Two spinless fermions in a box, in one dimension

Two spinless fermions (ħ = m = 1) move in the continuum between hard walls at x = ±2. They have the Gaussian repulsion w(r) = 0.5 exp(−r²). E is the lowest level, and E′ the second level.

Bounds, including those on one-particle levels and Onsager's cost, are rounded outwards (lower ones down, upper ones up). Tabulated gaps come from the printed numbers.

The lowest one-particle levels are:
orbital | free wavenumber | energy | certified at least
1 | (1/4)π | 0.3084 | 0.3084
2 | (1/2)π | 1.2337 | 1.2337
3 | (3/4)π | 2.7758 | 2.7758
4 | π | 4.9348 | 4.9348
Dropping w gives E ≥ 0.3084 + 1.2337 = 1.5421.

Onsager: w is positive definite, so the two particles with countercharges 0.9 and 0.9 at −0.75 and 0.75 have energy ≥ 0, self-terms included. In place of their repulsion, v gains 0.9w(|x + 0.75|) + 0.9w(|x − 0.75|), at a cost of ½(2 + 0.9² + 0.9²)w(0) + 0.81w(1.5) ≤ 0.948. The new levels give E ≥ 0.785 + 1.646 − 0.948 = 1.483, worse than dropping w.

A preliminary trial state gives E ≤ 1.64. Bazley's inequality w ≥ P[P(w + c)⁻¹P]⁻¹P − c holds for any projection P and shift c > 0. If P keeps the orbital products with energy under the cutoff 1.64 + c, all others stay at or above 1.64, and a finite matrix gives the bound. For the orbitals (1,2) alone, ⟨w⟩ ≈ 0.216 − 0.117 ≈ 0.099 would become 1/0.9189 − 1 ≈ 0.088 at c = 1. The cutoff 2.64 keeps one state and gives 1.630. The final trial state's main configurations in the first eight orbitals have these uncertified weights.
orbitals | energy | in that matrix's lowest state | in the final trial state
(1,2) | 0.3084 + 1.2337 = 1.5421 | 1.0000 | 0.9987
(2,3) | 1.2337 + 2.7758 = 4.0095 | left out | 0.0011
all others | – | under 0.0005 | 0.0002

Rayleigh–Ritz gives upper bounds, and gaps are relative to w's effect, 0.0948.
c | cutoff | states | lower | upper | gap | time
1 | 2.64 | 1 | 1.630 | 1.641 | 12% | 20 ms
3 | 4.64 | 3 | 1.6362 | 1.6379 | 1.8% | 20 ms
10 | 11.64 | 10 | 1.636925 | 1.636995 | 0.074% | 20 ms
30 | 31.64 | 32 | 1.6369345 | 1.6369348 | 0.00032% | 20 ms
At the fixed cutoff 11.64, c = 0.5 gives 1.6359206, c = 5 gives 1.6368591, c = 10 gives 1.6369257 and c = 11 gives only the omitted states' 11.64 − 11 = 0.64. Altogether 1.6369345 ≤ E ≤ 1.6369348. Even without w, the enclosures of the orbital energies would leave a gap of 1.8×10⁻⁷.

The same method encloses the other states.
state | bound without w | main orbitals and weight | lower | upper | minus E
second level | 3.0842 | (1,3), over 99% | 3.2302460 | 3.2302464 | [1.5933112, 1.5933119]
third level | 4.0095 | (2,3), over 99% | 4.1305147 | 4.1305152 | [2.4935799, 2.4935807]

Other repulsions give:
w | E | E′ − E
0.05 exp(−r²) | [1.55194, 1.55195] | [1.54723, 1.54725]
0.125 exp(−r²) | [1.56652, 1.56653] | [1.55490, 1.55492]
0.25 exp(−r²) | [1.59045, 1.59046] | [1.56770, 1.56772]
0.75 exp(−r²) | [1.68163, 1.68164] | [1.61889, 1.61891]